Saturation field of competing exchange on the J₁–J₂–J₃ square lattice, J = (−1, 0.8, 0.6)

Spins 1/2 sit on the infinite J₁–J₂–J₃ square lattice. Its 2D cell has one site (A), and A(1,0) is A shifted by (1,0) cells. Each cell's six bonds form three symmetry classes:
class 1, J₁ = −1: A–A(1,0), A–A(0,1) (first neighbours, making a connected net)
class 2, J₂ = 0.8: A–A(1,1), A–A(1,−1) (second neighbours, making separate nets)
class 3, J₃ = 0.6: A–A(2,0), A–A(0,2) (third neighbours, making separate nets)
H = Σ J Sᵢ·Sⱼ − h Σ Sᶻᵢ counts each bond once, with ħ = 1. Bound h*, the least h at which the fully polarized state is a ground state.

Bounds are rounded outwards (lower ones down, upper ones up), and a tiny safety margin can shift even round values. Gaps and percentages come from the printed bounds.

Let p₁, p₂, p₃ average the singlet projector Π = 1/4 − S·S by class, and n average ν = 1/2 − Sᶻ. A cell's energy exceeds the polarized state's by 2p₁ − 1.6 p₂ − 1.2 p₃ + hn. Since 0 ≤ Πᵢⱼ ≤ νᵢ + νⱼ, and the antiferromagnetic couplings sum to 5.6 at A, h* ≤ 5.6.

Give a magnon, or one flipped spin, the amplitudes u = 1 on A, changing sign with each step along the second axis. A bond's Π is then (Δu)²/2, and by class Σ(Δu)² is 4, 2 × 2² = 8 and 0. So h* ≥ (−4 + 0.8 × 8)/(2 × 1) = 6/5 = 1.2.

Each of these optimized states lies below the polarized one for h under its entry, by interval arithmetic.
state | h* ≥
one magnon, with Bloch phases (75°, 76°) per cell | 2.249
five unentangled spins, repeated by (2,−3) (1,1), with n = 0.06 | 2.095
one 15-site cluster, repeated by (3,3) (2,−3), with n = 0.09 | 2.100
one 15-site cluster joined by three 4-site gates, repeated by (3,3) (2,−3), with n = 0.10 | 2.103
A search for compact bound states of two, three or four magnons found none that beats one magnon.

Spread the coefficients of 2p₁ − 1.6 p₂ − 1.2 p₃ + hn over a cluster to make an operator W, perhaps with added terms whose weights cancel over equivalent places. If W ≥ 0, then summing its symmetry copies shows that no state lies below the polarized one, so h* ≤ h. Here are six of 50 clusters tried with tuned weights, each the best trade-off of bound and simplicity in its size range, except V, picked as a weaker contrast:
I, A with four of its twelve neighbours: A, A(1,0), A(−1,0), A(0,1), A(0,−1)
II, a class-2 bond with six of its 16 neighbours: A, A(1,1), A(1,0), A(0,1), A(−1,0), A(0,−1), A(2,1), A(1,2)
III, a tetrahedron with six of its 20 neighbours: A, A(1,0), A(−1,0), A(0,−1), A(1,−1), A(−1,−1), A(1,1), A(−1,1), A(2,0), A(−2,0)
IV, a tetrahedron with seven of its 20 neighbours: A, A(1,0), A(−1,0), A(0,−1), A(0,−2), A(1,−1), A(−1,−1), A(1,1), A(−1,1), A(2,0), A(−2,0)
V, a tetrahedron with eight of its 21 neighbours: A, A(2,0), A(1,1), A(1,−1), A(0,1), A(0,−1), A(2,1), A(2,−1), A(−1,0), A(3,0), A(1,2), A(1,−2)
VI, A with its twelve neighbours: A, A(1,0), A(−1,0), A(0,1), A(0,−1), A(1,1), A(1,−1), A(−1,1), A(−1,−1), A(2,0), A(−2,0), A(0,2), A(0,−2)
The table has the best h at which a search by Newton's method certified each, to 0.001, with the number of free weights in brackets.
cluster | sites | equal weights | tuned weights | added pair terms | added three-site terms | gap relative to 2.249 | seconds
I | 5 | 3.751 | 2.626 (1) | none free | none free | 17% | 0.6
II | 8 | 4.425 | 2.585 (6) | 2.567 (14) | 2.560 (34) | 14% | 5
III | 10 | 3.841 | 2.535 (18) | 2.512 (52) | not run | 12% | 6
IV | 11 | 3.821 | 2.508 (22) | 2.496 (68) | not run | 11% | 11
V | 12 | 4.401 | 2.771 (5) | 2.662 (15) | not run | 18% | 12
VI | 13 | 3.687 | 2.470 (9) | 2.458 (25) | not run | 9.3% | 15

At h = 2.48, number the sites of VI from 1 to 13 and share out these weights evenly:
Π, class 1, total 2: 0.79 over 1–2, 1–3, 1–4, 1–5; 0.86 over 2–6, 2–7, 3–8, 3–9, 4–6, 4–8, 5–7, 5–9; 0.35 over 2–10, 3–11, 4–12, 5–13
Π, class 2, total −1.6: −0.62 over 1–6, 1–7, 1–8, 1–9; −0.37 over 2–4, 2–5, 3–4, 3–5; −0.61 over 6–10, 6–12, 7–10, 7–13, 8–11, 8–12, 9–11, 9–13
Π, class 3, total −1.2: −0.44 over 1–10, 1–11, 1–12, 1–13; −0.22 over 2–3, 4–5; −0.54 over 6–7, 6–8, 7–9, 8–9
ν, total 2.48: 0.47 over 1; 0.21 over 2, 3, 4, 5; 1.28 over 6, 7, 8, 9; 0.52 over 10, 11, 12, 13
With 1 to 6 flipped spins, W's lowest levels are 0.00026, 0.00066, 0.017, 0.049, 0.088, 0.16, and no other sector of flipped spins goes below the least of them. Interval Cholesky factorization proves W ≥ 0.00026 outside the polarized state, where it vanishes, so h* ≤ 2.48. The table's 2.470 comes from a separate certificate at that h, with the weights tuned to seven decimals.

The best upper bound is the table's entry for VI with added pair terms, whose certificate isn't printed. So 2.249 ≤ h* ≤ 2.458. Cluster VI closes 94% of the distance from 5.6 to 2.249. No state tried beats the single magnon's 2.249, but the bounds leave room for one.